The saturation field of the spin-1 Heisenberg J₁–J₂ chain with single-ion anisotropy and biquadratic exchange

Each site n ∈ ℤ has a spin Sₙ of length 1 (ħ = 1), and

H = H₀ − h Sᶻ_total, with H₀ = Σₙ [−Sₙ·Sₙ₊₁ + 0.25 Sₙ·Sₙ₊₂ + (Sᶻₙ)² − (Sₙ·Sₙ₊₁)²].

Bracket h_sat, the least h at which the polarized state is a ground state.

Bounds and percentage ranges are rounded outwards (lower ends down, upper ends up). Excesses come from the printed numbers.

The polarized state has ⟨H₀⟩ = −2 × 1 + 0.25 × 1 + 1 = −0.75 per site. A magnon (one spin lowered by a step) of momentum k costs h + T(k), with T(k) = 0.5 − 2 cos k + 0.5 cos 2k.

With u = cos k, h + T = h + u² − 2u. This is h − 1 at k = 0 and h + 3 at k = π. Over all k, the largest root in h occurs at k = 0. Below it a magnon lowers the energy, so h_sat ≥ h₁ = 1, where h + T = (u − 1)².

N magnons that change H₀ by E prove h_sat ≥ −E/N. A site named twice is lowered twice. On Bloch sums of the magnon pairs S₁S₁, S₁S₂, S₁S₃ and S₁S₄ with momentum 0, H₀ changes by [[−1, 0, 0.5, 0], [0, −0.5, −2, 0.5], [0.5, −2, 1.25, −2], [0, 0.5, −2, 1]], with lowest level at most −2.1074, so h_sat ≥ 1.0537, above h₁. Each row below limits the span from the first magnon to the last, in sites, which cramps the larger N.

N | greatest span | states | momentum | mean span | h_sat ≥ | above h₁?
2 | 48 | 49 | 0 | 1.8 | 1.0768 | yes
3 | 24 | 324 | 0 | 3.1 | 1.1107 | yes
4 | 12 | 430 | 0 | 3.9 | 1.1427 | yes
5 | 8 | 378 | 0 | 4.8 | 1.1661 | yes
6 | 6 | 216 | 0 | 5.2 | 1.1498 | yes

The five magnons favour S₁S₂S₃S₄S₅ (41%), S₁S₂S₃S₄S₆ (14%) and S₁S₃S₄S₅S₆ (14%), with the rest spread over other configurations. A matrix-product state of bond dimension 16 has ⟨H₀⟩ ≤ −2.02844 and ⟨Sᶻ⟩ ≥ −0.00001 per site, which gives h_sat ≥ (−0.75 + 2.02844)/(1 + 0.00001) ≥ 1.2784.

From above, H is the sum of the translates of

K = −(1/2) [S₁·S₂ + S₂·S₃ + (S₁·S₂)² + (S₂·S₃)²] + (1/4) S₁·S₃ + (1/3) [(Sᶻ₁)² + (Sᶻ₂)² + (Sᶻ₃)²] − h[(1/3) (Sᶻ₁ + Sᶻ₂ + Sᶻ₃)],

whose polarized state lies below all its states with 1, 2, 3 and 4 magnons beyond h ≈ 1.000, 1.283, 1.355 and 0.642 respectively (no larger number needs more than the highest of these), so h_sat ≤ 1.355. Longer runs of sites, and added terms that cancel between translates, give these upper bounds:

cluster | equal shares | best terms added | excess over 1.2784 | time
S₁S₂S₃ | 1.355 | 1.318 | 3.1% | 0.07 s
S₁…S₄ | 1.315 | 1.313 | 2.7% | 0.09 s
S₁…S₅ | 1.300 | 1.2876 | 0.72% | 0.3 s

So 1.2784 ≤ h_sat ≤ 1.2876, which exceeds h₁ by 27.8 to 28.8%. The lower bound comes from the matrix-product state, and the upper from the row S₁…S₅, by separate certificates that are not printed.

With coupling g on (Sₙ·Sₙ₊₁)², and 2, 3 and 4 magnons kept within spans of only 32, 16 and 10 sites, which can understate or hide their binding:

g | h₁ | reached at | from 2 to 4 magnons | best upper bound on S₁…S₅
−0.25 | 1 | k = 0 | not needed | 1.0001
−0.5 | 1 | k = 0 | not needed | 1.0001
−1.5 | 1 | k = 0 | 1.8999 (N = 2) | 1.9152
−2 | 1 | k = 0 | 3.0740 (N = 2) | 3.0829
−3 | 1 | k = 0 | 5.5233 (N = 2) | 5.5356